A sum of squares for the Hubbard model on a tetrahedron

The operator cᵢσ removes an electron of spin σ, with nᵢσ = c†ᵢσcᵢσ and nᵢ = nᵢ↑ + nᵢ↓. Summing over both spins, over all sites and over the bonds 1–2, 1–3, 1–4, 2–3, 2–4, 3–4, H = −Σ t(c†ᵢσcⱼσ + h.c.) + Σ U nᵢ↑nᵢ↓. There are N particles. Enclose the lowest eigenvalue E₀ for
  (a) t = 1; U = 4; N = 3
  (b) t = 1 on 1–3, −1 on 1–4, 3–4 and 2 elsewhere; U = 3; N = 4

Bounds are rounded outwards (lower ones down, upper ones up). Unless stated otherwise, percentages come from the rounded numbers as printed.

(a) The aim is to write the energy as a constant plus squares A†A, whose means cannot be negative. H is unchanged by complex conjugation, ↑ ↔ ↓ and the site permutations (1 2 3 4) and (1 2). Average the ground state over the group that these generate, and write ≃ between operators that then have equal means. Then H ≃ −24c†₁↑c₂↑ + 16n₁↑n₁↓. Take
  A₁ = 2n₂↓c₂↑ + n₃↓c₃↑ + 2n₄↓c₄↑
    A₁†A₁ = 4n₂↑n₂↓ + n₃↑n₃↓ + 4n₄↑n₄↓ + (2n₂↓n₃↓c†₂↑c₃↑ + 4n₂↓n₄↓c†₂↑c₄↑ + 2n₃↓n₄↓c†₃↑c₄↑ + h.c.) ≃ 9n₁↑n₁↓ + 16n₁↑n₂↑c†₁↓c₂↓
  A₂ = 5c†₁↑ + 7c†₂↑ + 7c†₃↑ + 6c†₄↑ − 2n₂↓c†₂↑ − 2n₃↓c†₃↑ − n₄↓c†₄↑
    A₂†A₂ = 159 − 25n₁↑ − 49n₂↑ − 24n₂↓ − 49n₃↑ − 24n₃↓ − 36n₄↑ − 11n₄↓ + 24n₂↑n₂↓ + 24n₃↑n₃↓ + 11n₄↑n₄↓ − (35c†₁↑c₂↑ + 35c†₁↑c₃↑ + 30c†₁↑c₄↑ + 49c†₂↑c₃↑ + 42c†₂↑c₄↑ + 42c†₃↑c₄↑ − 10n₂↓c†₁↑c₂↑ − 14n₂↓c†₂↑c₃↑ − 12n₂↓c†₂↑c₄↑ − 10n₃↓c†₁↑c₃↑ − 14n₃↓c†₂↑c₃↑ − 12n₃↓c†₃↑c₄↑ − 5n₄↓c†₁↑c₄↑ − 7n₄↓c†₂↑c₄↑ − 7n₄↓c†₃↑c₄↑ + 4n₂↓n₃↓c†₂↑c₃↑ + 2n₂↓n₄↓c†₂↑c₄↑ + 2n₃↓n₄↓c†₃↑c₄↑ + h.c.) ≃ 159 − 218n₁↑ − 466c†₁↑c₂↑ + 59n₁↑n₁↓ + 182n₁↑c†₁↓c₂↓ − 16n₁↑n₂↑c†₁↓c₂↓
  A₃ = 3 − 2n₁↑ − n₂↑ − n₄↑ − 3c†₃↑c₁↑ − 2c†₃↑c₂↑ − 2c†₃↑c₄↑ − c†₄↑c₁↑ − 3n₁↑n₁↓ + 13n₃↑n₃↓
    A₃†A₃ = 9 + 2n₁↑ − n₂↑ − n₄↑ + 3n₁↑n₁↓ + 4n₁↑n₂↑ − 9n₁↑n₃↑ + 3n₁↑n₄↑ − 4n₂↑n₃↑ + 2n₂↑n₄↑ + 247n₃↑n₃↓ − 4n₃↑n₄↑ + 6n₁↑n₁↓n₂↑ + 6n₁↑n₁↓n₄↑ − 52n₁↑n₃↑n₃↓ − 26n₂↑n₃↑n₃↓ − 26n₃↑n₃↓n₄↑ − 78n₁↑n₁↓n₃↑n₃↓ + (6c†₁↑c₂↑ − 9c†₁↑c₃↑ + 4c†₁↑c₄↑ − 6c†₂↑c₃↑ + 4c†₂↑c₄↑ − 6c†₃↑c₄↑ + 4n₁↑c†₂↑c₃↑ + n₁↑c†₃↑c₄↑ + 3n₂↑c†₁↑c₃↑ + n₂↑c†₁↑c₄↑ + 2n₂↑c†₃↑c₄↑ − 6n₃↑c†₁↑c₂↑ − 6n₃↑c†₁↑c₄↑ − 4n₃↑c†₂↑c₄↑ − 39n₃↓c†₁↑c₃↑ − 26n₃↓c†₂↑c₃↑ − 26n₃↓c†₃↑c₄↑ + 3n₄↑c†₁↑c₃↑ + 2n₄↑c†₂↑c₃↑ − 2c†₁↑c†₃↑c₄↑c₂↑ + 6n₁↑n₁↓c†₂↑c₃↑ + 6n₁↑n₁↓c†₃↑c₄↑ − 13n₃↑n₃↓c†₁↑c₄↑ + h.c.) ≃ 9 − 14c†₁↑c₂↑ + 250n₁↑n₁↓ − 8n₁↑n₂↑ − 182n₁↑c†₁↓c₂↓ − 92n₁↑n₁↓n₂↑ − 2n₁↑n₁↓c†₂↑c₃↑ − 78n₁↑n₁↓n₂↑n₂↓
  (Σn − 3) ≃ −3 + 8n₁↑, whose mean is 0
Let W = A₁†A₁ + A₂†A₂ + A₃†A₃ + 27(Σn − 3), and compare it with the energy term by term:
operator | coefficient in W | in 20H
c†₁↑c₂↑ | −466 − 14 = −480 | −480
n₁↑n₁↓ | 9 + 59 + 250 = 318 | 320
n₁↑n₂↑c†₁↓c₂↓ | 16 − 16 = 0 | 0
n₁↑ | −218 + 27·8 = −2 | 0
n₁↑c†₁↓c₂↓ | 182 − 182 = 0 | 0
n₁↑n₂↑ | −8 | 0
n₁↑n₁↓n₂↑ | −92 | 0
n₁↑n₁↓c†₂↑c₃↑ | −2 | 0
n₁↑n₁↓n₂↑n₂↓ | −78 | 0
1 | 159 + 9 + 27·(−3) = 87 | 0
So 20H ≃ W − 87 + 2n₁↑ + 2n₁↑n₁↓ + 8n₁↑n₂↑ + 92n₁↑n₁↓n₂↑ + 2n₁↑n₁↓c†₂↑c₃↑ + 78n₁↑n₁↓n₂↑n₂↓. As ⟨W⟩ ≥ 0 and products of n's have means in [0, 1] and the other terms in [−½, ½], E₀ ≥ (−87 − 1)/20 = −22/5 = −4.4.

For an upper bound, take the state (unnormalized; a ket lists its sites' occupations 0, ↑, ↓ or 2, and its own creation operators stand in the order of those sites, ↑ before ↓):
  |2↑00⟩ + |20↑0⟩ + |200↑⟩ − |↑200⟩ − 2|↑↑↓0⟩ − 2|↑↑0↓⟩ + 2|↑↓↑0⟩ + 2|↑↓0↑⟩ − |↑020⟩ − 2|↑0↑↓⟩ + 2|↑0↓↑⟩ − |↑002⟩ on sites 1, 2, 3 and 4, with ⟨c†₁↑c₂↑⟩ = ⟨c†₁↑c₃↑⟩ = ⟨c†₁↑c₄↑⟩ = 0, ⟨c†₁↓c₂↓⟩ = ⟨c†₁↓c₃↓⟩ = ⟨c†₁↓c₄↓⟩ = 1/6, ⟨c†₂↑c₃↑⟩ = ⟨c†₂↑c₄↑⟩ = ⟨c†₃↑c₄↑⟩ = 3/10, ⟨c†₂↓c₃↓⟩ = ⟨c†₂↓c₄↓⟩ = ⟨c†₃↓c₄↓⟩ = 4/15, ⟨n₁↑n₁↓⟩ = 1/10, ⟨n₂↑n₂↓⟩ = ⟨n₃↑n₃↓⟩ = ⟨n₄↑n₄↓⟩ = 1/30
This gives −6·(1/6) − 6·(3/10) − 6·(4/15) = −22/5 from the hopping and 4·(1/10) + 12·(1/30) = 4/5 from the interaction. So ⟨H⟩ = −18/5 = −3.6.

Hence −4.4 ≤ E₀ ≤ −3.6, a gap of 18% of the energy that the trial state gains by hopping (4.4). Numerically (uncertified) E₀ ≈ −3.6468, so the lower bound has 94% of the slack. Of the unrounded lower bound's slack in the ground state, in shares rounded to add up, the squares in turn hold 4%, 29%, 45%, and the leftover terms 22%.

(b) H is unchanged by complex conjugation, ↑ ↔ ↓ and the site permutation (1 3). Average the ground state over the group that these generate, and write ≃ between operators that then have equal means. Then H ≃ −16c†₁↑c₂↑ − 4c†₁↑c₃↑ + 8c†₁↑c₄↑ − 8c†₂↑c₄↑ + 6n₁↑n₁↓ + 3n₂↑n₂↓ + 3n₄↑n₄↓. Take
  A₁ = 3c₁↑ − 5c₂↑ + 3c₃↑ + 6c₄↑ − n₂↓c₂↑
    A₁†A₁ = 9n₁↑ + 25n₂↑ + 9n₃↑ + 36n₄↑ + 11n₂↑n₂↓ − (15c†₁↑c₂↑ − 9c†₁↑c₃↑ − 18c†₁↑c₄↑ + 15c†₂↑c₃↑ + 30c†₂↑c₄↑ − 18c†₃↑c₄↑ + 3n₂↓c†₁↑c₂↑ + 3n₂↓c†₂↑c₃↑ + 6n₂↓c†₂↑c₄↑ + h.c.) ≃ 18n₁↑ + 25n₂↑ + 36n₄↑ − 60c†₁↑c₂↑ + 18c†₁↑c₃↑ + 72c†₁↑c₄↑ − 60c†₂↑c₄↑ + 11n₂↑n₂↓ − 12n₂↑c†₁↓c₂↓ − 12n₂↑c†₂↓c₄↓
  A₂ = 2c†₂↑ + c†₄↑ − 2n₂↓c†₂↑
    A₂†A₂ = 5 − 4n₂↑ − 4n₂↓ − n₄↑ + 4n₂↑n₂↓ − (2c†₂↑c₄↑ − 2n₂↓c†₂↑c₄↑ + h.c.) ≃ 5 − 8n₂↑ − n₄↑ − 4c†₂↑c₄↑ + 4n₂↑n₂↓ + 4n₂↑c†₂↓c₄↓
  A₃ = 9c†₁↑ + 7c†₂↑ + 7c†₃↑ − 3n₁↓c†₁↑ − n₂↓c†₂↑
    A₃†A₃ = 179 − 81n₁↑ − 45n₁↓ − 49n₂↑ − 13n₂↓ − 49n₃↑ + 45n₁↑n₁↓ + 13n₂↑n₂↓ − (63c†₁↑c₂↑ + 63c†₁↑c₃↑ + 49c†₂↑c₃↑ − 21n₁↓c†₁↑c₂↑ − 21n₁↓c†₁↑c₃↑ − 9n₂↓c†₁↑c₂↑ − 7n₂↓c†₂↑c₃↑ + 3n₁↓n₂↓c†₁↑c₂↑ + h.c.) ≃ 179 − 175n₁↑ − 62n₂↑ − 224c†₁↑c₂↑ − 126c†₁↑c₃↑ + 45n₁↑n₁↓ + 13n₂↑n₂↓ + 42n₁↑c†₁↓c₂↓ + 42n₁↑c†₁↓c₃↓ + 32n₂↑c†₁↓c₂↓ − 6n₁↑n₂↑c†₁↓c₂↓
  A₄ = 3n₁↑ − 3c†₁↑c₃↑ − 2c†₁↓c₂↓ + 7n₁↑n₁↓
    A₄†A₄ = 9n₁↑ + 4n₂↓ + 9n₃↑ + 91n₁↑n₁↓ − 9n₁↑n₃↑ − 4n₁↓n₂↓ − (9c†₁↑c₃↑ + 20n₁↑c†₁↓c₂↓ + 21n₁↓c†₁↑c₃↑ + 6c†₁↑c†₂↓c₃↑c₁↓ + h.c.) ≃ 18n₁↑ + 4n₂↑ − 18c†₁↑c₃↑ + 91n₁↑n₁↓ − 4n₁↑n₂↑ − 9n₁↑n₃↑ − 40n₁↑c†₁↓c₂↓ − 42n₁↑c†₁↓c₃↓ − 12c†₁↑c†₂↓c₃↑c₁↓
  A₅ = c†₄↑c†₄↓ (a Q condition, as squares of pairs c†c† are called)
    A₅†A₅ = 1 − n₄↑ − n₄↓ + n₄↑n₄↓ ≃ 1 − 2n₄↑ + n₄↑n₄↓
  (Σn − 4) ≃ −4 + 4n₁↑ + 2n₂↑ + 2n₄↑, whose mean is 0
Let W = 8A₁†A₁ + 24A₂†A₂ + 3A₃†A₃ + 3A₄†A₄ + 214A₅†A₅ + 82(Σn − 4):
operator | in W | in 72H
c†₁↑c₂↑ | 8·(−60) + 3·(−224) = −1152 | −1152
c†₁↑c₃↑ | 8·18 + 3·(−126) + 3·(−18) = −288 | −288
c†₁↑c₄↑ | 8·72 = 576 | 576
c†₂↑c₄↑ | 8·(−60) + 24·(−4) = −576 | −576
n₁↑n₁↓ | 3·45 + 3·91 = 408 | 432
n₂↑n₂↓ | 8·11 + 24·4 + 3·13 = 223 | 216
n₄↑n₄↓ | 214 | 216
n₁↑ | 8·18 + 3·(−175) + 3·18 + 82·4 = 1 | 0
n₂↑c†₁↓c₂↓ | 8·(−12) + 3·32 = 0 | 0
n₂↑ | 8·25 + 24·(−8) + 3·(−62) + 3·4 + 82·2 = −2 | 0
n₄↑ | 8·36 + 24·(−1) + 214·(−2) + 82·2 = 0 | 0
n₂↑c†₂↓c₄↓ | 8·(−12) + 24·4 = 0 | 0
n₁↑c†₁↓c₂↓ | 3·42 + 3·(−40) = 6 | 0
n₁↑c†₁↓c₃↓ | 3·42 + 3·(−42) = 0 | 0
n₁↑n₂↑c†₁↓c₂↓ | 3·(−6) = −18 | 0
n₁↑n₂↑ | 3·(−4) = −12 | 0
c†₁↑c†₂↓c₃↑c₁↓ | 3·(−12) = −36 | 0
n₁↑n₃↑ | 3·(−9) = −27 | 0
1 | 24·5 + 3·179 + 214 + 82·(−4) = 543 | 0
So 72H ≃ W − 543 − n₁↑ + 2n₂↑ + 24n₁↑n₁↓ + 12n₁↑n₂↑ + 27n₁↑n₃↑ − 7n₂↑n₂↓ + 2n₄↑n₄↓ − 6n₁↑c†₁↓c₂↓ + 36c†₁↑c†₂↓c₃↑c₁↓ + 18n₁↑n₂↑c†₁↓c₂↓. Thus E₀ ≥ (−543 − 1 − 7 − 3 − 18 − 9)/72 = −581/72 ≥ −8.0695.

For an upper bound, fill the orthogonal orbitals (−1, 2, −1, 4) and (1, 1, 1, 0) with both spins. Then γᵢⱼ = ⟨c†ᵢcⱼ⟩ for one spin is the sum of vᵢvⱼ/|v|² over the orbitals v, so γ₁₁ = γ₃₃ = γ₁₃ = 25/66, γ₂₂ = 17/33, γ₄₄ = 8/11, γ₁₂ = γ₂₃ = 8/33, γ₁₄ = γ₃₄ = −2/11, γ₂₄ = 4/11. By Wick's theorem, ⟨nᵢnⱼ⟩ = γᵢᵢγⱼⱼ − γᵢⱼ², without the last term for opposite spins, so ⟨n₁↑n₁↓⟩ = ⟨n₃↑n₃↓⟩ = 625/4356, ⟨n₂↑n₂↓⟩ = 289/1089, ⟨n₄↑n₄↓⟩ = 64/121. This gives −16·(8/33) − 4·(25/66) + 8·(−2/11) − 8·(4/11) = −322/33 from the hopping and 6·(625/4356) + 3·(289/1089) + 3·(64/121) = 785/242 from the interaction. So ⟨H⟩ = −4729/726 ≤ −6.5137.

Hence −8.0695 ≤ E₀ ≤ −6.5137, a gap of 16% of the energy that the trial state gains by hopping (9.758). Numerically E₀ ≈ −6.8736, so the lower bound has 77% of the slack. The squares hold 11%, 8%, 6%, 10%, 20%, and the leftover terms 45%.